Inner projections for two electrons on a 3-sphere

Two electrons on the surface of a 3-sphere in ℝ⁴ have H = −½(∇₁² + ∇₂²) + V, with V = 0.5/r along the chord r, for unit radius. For a radius of 0.5 bohr the energy is E/0.25 hartree. E is the lowest level of symmetry ¹P°, whose states are functions of r times z₁ + z₂.

Bounds are rounded outwards (lower ones down, upper ones up). Gaps come from the printed numbers.

Write the state as f(r) times the free state with orbital momenta 0 and 1. On f, H = 3/2 + K + V, and means ⟨…⟩ have the weight r²(4 − r²)^(3/2) on [0, 2]. Here Krᵏ = ¼k(k + 6) rᵏ − k(k + 1) rᵏ⁻², so Kr = −2/r + (7/4)r and Kr² = −6 + 4r². Its levels are 0, 4, 10, … ⟨Krᵏ⟩ = 0 and ⟨r⟩ = μ = (128/35)/π ≈ 1.164105 give ⟨r⁻¹⟩ = (7/8)μ, ⟨r²⟩ = 3/2, ⟨r³⟩ = (16/9)μ, ⟨r⁴⟩ = 3 and ⟨r⁵⟩ = (128/33)μ.

Schwarz's inequality gives V ≥ |g⟩⟨g|/⟨g²/V⟩ for any g. Choosing g = (K − ε)f makes this weaker repulsion solvable: it lifts as many of K's levels above ε as the quadratic form G = ⟨fg⟩ + ⟨g²/V⟩ has negative directions. Try f = 1 + (1/4)r, with Kf = −(1/2)/r + (7/16)r and 1/V = r/0.5:
⟨f²⟩ = ⟨1 + (1/2)r + (1/16)r²⟩ = 1 + (1/2)μ + 3/32 = 35/32 + (1/2)μ
⟨f Kf⟩ = ⟨−(1/2)/r − 1/8 + (7/16)r + (7/64)r²⟩ = −(7/16)μ − 1/8 + (7/16)μ + 21/128 = 5/128
⟨rf²⟩ = ⟨r + (1/2)r² + (1/16)r³⟩ = μ + 3/4 + (1/9)μ = 3/4 + (10/9)μ
⟨rf Kf⟩ = ⟨−1/2 − (1/8)r + (7/16)r² + (7/64)r³⟩ = −1/2 − (1/8)μ + 21/32 + (7/36)μ = 5/32 + (5/72)μ
⟨r(Kf)²⟩ = ⟨(1/4)/r − (7/16)r + (49/256)r³⟩ = (7/32)μ − (7/16)μ + (49/144)μ = (35/288)μ.
So G ≈ 0.32200 − 2.6242ε + 4.0869ε², negative from 0.165 to 0.477. Hence E − 3/2 ≥ 0.476. This f has the exact cusp, so (K + V)f = 1/8 + (7/16)r, with mean 0.49811 and variance 0.00851. Temple's bound with the free level 4 is 0.495.

At ε = 0.496, one level must be lifted:
f = 1 + 0.222r − 0.0249r²
g = −0.444/r − 0.3466 + 0.278388r − 0.0872496r²
⟨fg⟩ ≈ ⟨−0.444/r − 0.445168 + 0.2124984r − 0.01681712r² − 0.02630127r³ + 0.002172515r⁴⟩ ≈ −0.7231914
⟨g²/V⟩ ≈ ⟨0.394272/r + 0.6155616 − 0.254154r − 0.2310018r² + 0.2759626r³ − 0.09715697r⁴ + 0.01522499r⁵⟩ ≈ 0.7231839.
G ≈ −0.0000075 < 0, so E − 3/2 ≥ 0.496. Bazley's projection on 1, 2, 4, 8 and 16 of K's eigenfunctions gives 0.429, 0.470, 0.4874, 0.4934 and 0.49537.

Building f from the first n of 1, r, r², …, with Rayleigh–Ritz in the same, encloses E − 3/2. Gaps are relative to V's shift of this level, about 0.496.
n | lower | upper | gap | time
2 | 0.4938 | 0.4963 | 0.50% | 8 ms
3 | 0.496005 | 0.496103 | 0.020% | 10 ms
4 | 0.4960947 | 0.4960992 | 0.00091% | 20 ms
6 | 0.4960990060 | 0.4960990147 | 1.8×10⁻⁶% | 20 ms
So 1.9960990060 ≤ E ≤ 1.9960990147.